Is there a gap in a chain of 3 species with biased exchange?

Each site of an infinite chain has the states |0⟩, |1⟩, |2⟩, and H = Σhᵢ, where hᵢ acts on 2 consecutive sites as P₁ + P₂ + P₃ + P₄, with orthogonal projectors on
P₁: 2|01⟩ − 3|10⟩
P₂: |02⟩ − 2|20⟩
P₃: 3|12⟩ − |21⟩
P₄: the span of |11⟩, |22⟩
Bound Δ, the infimum of the positive spectrum over all finite defects and domain walls between zero-energy states.

All bounds are rounded outwards (lower ones down, upper ones up). The factor after “at least” comes from the printed bounds, and is rounded down.

The moves conserve the counts N(1) and N(2). Up to period 3, the repeating pattern on which no term acts is 0.

Upper bounds. H maps a finite defect in such patterns only to other shapes and positions of it, and any positive level among these is at least Δ (z is the Bloch phase per step, tried at ±1). A search of hundreds of defects for low levels gave these examples:
- …000 2 000… only hops, in steps of 1. On it 5H = 5 − 2z − 2z⁻¹. At z = 1 this is 1/5.
- …000 1 000… only hops, in steps of 1. On it 13H = 13 − 6z − 6z⁻¹. At z = 1 this is 1/13.

On 3 sites, h₁+h₂ splits the strings on which it acts into connected classes:
001 010 100: [[4,−6,0], [−6,13,−6], [0,−6,9]]/13, eigenvalues 0, 7/13, 19/13
002 020 200: [[1,−2,0], [−2,5,−2], [0,−2,4]]/5, eigenvalues 0, 3/5, 7/5
011 101 110: [[17,−6,0], [−6,13,−6], [0,−6,22]]/13, eigenvalues 7/13, 19/13, 2
012 021 102 120 201 210: [[157,−39,−60,0,0,0], [−39,39,0,0,−52,0], [−60,0,116,−52,0,0], [0,0,−52,221,0,−39], [0,−52,0,0,144,−60], [0,0,0,−39,−60,103]]/130, characteristic polynomial x(x − 2)(650x² − 1300x + 497)², eigenvalues 0, 0.515 (×2), 1.49 (×2), 2
022 202 220: [[6,−2,0], [−2,5,−2], [0,−2,9]]/5, eigenvalues 3/5, 7/5, 2
111 (and 1 more with this spectrum): 2
112 121 211 (and 1 more with this spectrum): [[19,−3,0], [−3,10,−3], [0,−3,11]]/10, eigenvalues 7/10, 13/10, 2

Lower bounds. Let εₘ be the least nonzero level of m consecutive terms with open ends. Terms more than 1 apart commute, so their products are ≥ 0, and ‖h‖ ≤ 1. Squaring the block and adding its translates, as Knabe did, then gives Δ ≥ (mεₘ − 1)/(m − 1). Gosset and Mozgunov's weights j(m + 1 − j) on the terms give (28/27)(ε₆ − 3/28) at m = 6. A semidefinite program also finds a γ for which H² − γH splits into positive m-term pieces and positive distant products, so Δ ≥ γ.
m | largest matrix | εₘ ≥ | in the class of | Knabe | Gosset–Mozgunov | unknowns in the program | γ | seconds
2 | 6 | 0.5148 | 012 | 0.0296 | 0.0296 | 5 | 0.0769230 | 0.04
3 | 12 | 0.3271 | 0012 | none | 0.0376 | – | not run | 0.01
4 | 30 | 0.2382 | 00012 | none | 0.0454 | – | not run | 0.02
5 | 90 | 0.1896 | 000012 | none | 0.0511 | – | not run | 0.05
6 | 210 | 0.1602 | 0000012 | none | 0.0550 | – | not run | 0.2

A short certificate, checked exactly, is M = {h₁,h₂} + ΣᵢΣ_P aᵢ(P) Pᵢ ≥ 0, where h = ΣP:
projector | a₁, a₂ | 1 − Σa
P₁ | 6/13, 6/13 | 1/13
P₂ | 2/3, 10/39 | 1/13
P₃, P₄ | 1/3, 23/39 | 1/13
The anticommutators have total weight 1 at distance 1, as in H², and farther terms commute and have products ≥ 0. So the translates of M add up to at most H² − (1/13)H, and Δ ≥ 1/13. On each class of connected states on which a term acts, M is
001 010 100: [[24,−60,36], [−60,150,−90], [36,−90,54]]/169, eigenvalues 0 (×2), 228/169
002 020 200: [[50,−178,156], [−178,642,−572], [156,−572,520]]/975, characteristic polynomial x(24375x² − 30300x + 224), eigenvalues 0, 0.00744, 1.24
011 101 110: [[683,−414,108], [−414,450,−504], [108,−504,1033]]/507, eigenvalues 0.0130, 1.39, 2.87
012 021 102 120 201 210: eigenvalues 0, 0.00436, 0.0248, 1.45, 1.53, …
022 202 220: [[1095,−728,156], [−728,882,−802], [156,−802,2085]]/975, eigenvalues 0.108, 1.35, 2.71
111 (and 1 more with this spectrum): 38/13
112 121 211 (and 1 more with this spectrum): [[10390,−2913,351], [−2913,2102,−1677], [351,−1677,3210]]/3900, eigenvalues 0.0963, 1.01, 38/13

The certificate meets the last defect's level, so Δ = 1/13 exactly. The level ε₆ exceeds Δ by a factor of at least 2.0.